The Neumann gap of a polyomino of 20 squares

· · · A · · ·
· · · B · · ·
· · · C D E ·
F G H I · J K
L · · M · N ·
· · O P Q R ·
· · S · T · ·

With ∂ψ/∂n = 0 on the boundary of these 20 unit squares, the continuum −∇² has λ₁ = 0. Bound λ₂. How good are the upper bounds from its area and moments?

Bounds are rounded outwards (lower ones down, upper ones up). Widths and ratios come from the printed bounds.

Let m be the mean of ψ on a square. Over adjacent pairs, Σ(m − m′)² ≤ ∫|∇ψ|², and the variance within the squares is at most ∫|∇ψ|²/π². Adding the variances between and within them gives 1/λ₂ ≤ 1/a + 1/π², where a is the gap of the squares' graph Laplacian.

Dropping NR leaves a tree. Join every pair of squares by its path. By Cauchy–Schwarz, 20/a is at most the largest total length of the paths through one link.

link | smaller side | sizes | each side's summed distances to it | total length
CI | ABCDEJKN | 8, 12 | 17, 31 | 8×12 + 12×17 + 8×31 = 548
IM | MOPQRST | 7, 13 | 14, 35 | 7×13 + 13×14 + 7×35 = 518
MP | OPQRST | 6, 14 | 8, 48 | 6×14 + 14×8 + 6×48 = 484
CD | DEJKN | 5, 15 | 9, 46 | 5×15 + 15×9 + 5×46 = 440
DE | EJKN | 4, 16 | 5, 61 | 4×16 + 16×5 + 4×61 = 388
HI | FGHL | 4, 16 | 6, 46 | 4×16 + 16×6 + 4×46 = 344
EJ | JKN | 3, 17 | 2, 77 | 3×17 + 17×2 + 3×77 = 316
GH | FGL | 3, 17 | 3, 62 | 3×17 + 17×3 + 3×62 = 288
PQ | QRT | 3, 17 | 2, 65 | 3×17 + 17×2 + 3×65 = 280
FG | FL | 2, 18 | 1, 79 | 2×18 + 18×1 + 2×79 = 212
OP | OS | 2, 18 | 1, 67 | 2×18 + 18×1 + 2×67 = 188
BC | AB | 2, 18 | 1, 57 | 2×18 + 18×1 + 2×57 = 168
FL | L | 1, 19 | 0, 97 | 19 + 97 = 116
JK | K | 1, 19 | 0, 95 | 19 + 95 = 114
JN | N | 1, 19 | 0, 95 | 19 + 95 = 114
OS | S | 1, 19 | 0, 85 | 19 + 85 = 104
QR | R | 1, 19 | 0, 83 | 19 + 83 = 102
QT | T | 1, 19 | 0, 83 | 19 + 83 = 102
AB | A | 1, 19 | 0, 75 | 19 + 75 = 94

So a ≥ 5/137 and λ₂ ≥ 0.0363. The full Laplacian has the diagonal (1, 2, 3, 2, 2, 2, 2, 2, 3, 3, 1, 1, 2, 2, 2, 3, 3, 2, 1, 1). With 0.0982 taken off it, the pivots are 0.902, 0.793, 1.64, 1.29, 1.13, 1.90, 1.38, 1.18, 0.957, 1.83, 0.356, −0.088, 2.66, 0.914, 1.90, 1.98, 2.40, 0.438, 0.198, 0.00074. Only L's is negative, so a > 0.0982 and λ₂ ≥ 0.0972. From above, try a bilinear ψ with these corner values:

 ·  ·  ·  0  0  ·  ·  ·
 ·  ·  ·  0  0  ·  ·  ·
 ·  ·  ·  0  0 −4 −5  ·
22 20 13  4  0 −5 −7 −8
23 21 13  3  0 −8 −7 −7
24 24 −6 −5 −5 −8 −8  ·
 ·  · −6 −6 −7 −8 −8  ·
 ·  · −7 −7 −8 −8  ·  ·

Summed from A to T, ∫|∇ψ|² = (0 + 0 + 64 + 124 + 28 + 30 + 340 + 544 + 76 + 24 + 4 + 34 + 276 + 4 + 4 + 16 + 34 + 0 + 6 + 4)/6 = 806/3, ∫ψ² = (0 + 0 + 64 + 244 + 1006 + 16656 + 10270 + 2722 + 148 + 1650 + 1894 + 19060 + 246 + 2164 + 1192 + 1198 + 1780 + 2304 + 1524 + 2164)/36 = 33143/18 and ∫ψ = 1/2. Without its mean, ψ gives λ₂ ≤ 0.146. On triangles of diameter h, Crouzeix–Raviart elements with Liu's correction, and conforming linear ones, give these lower and upper bounds:

h | edges | lower | upper | width/upper | time
1 | 140 | 0.113 | 0.145 | 22% | 20 ms
1/2 | 520 | 0.120 | 0.134 | 10% | 30 ms
1/4 | 2000 | 0.1241 | 0.1292 | 3.9% | 60 ms
1/8 | 7840 | 0.1255 | 0.1276 | 1.6% | 0.4 s (also bounding λ₃ to λ₆)

From the picture's lower left corner, the centroid is (73/20, 61/20), the variances of x and y are 3253/1200 and 3037/1200, and their covariance is 27/400. So 3x + y, less its mean, gives λ₂ ≤ 0.366, which is 2.9 times the table's 0.1276. The disc of equal area (Szegő–Weinberger) gives 1.8412²π/20 ≤ 0.533, or 4.2 times.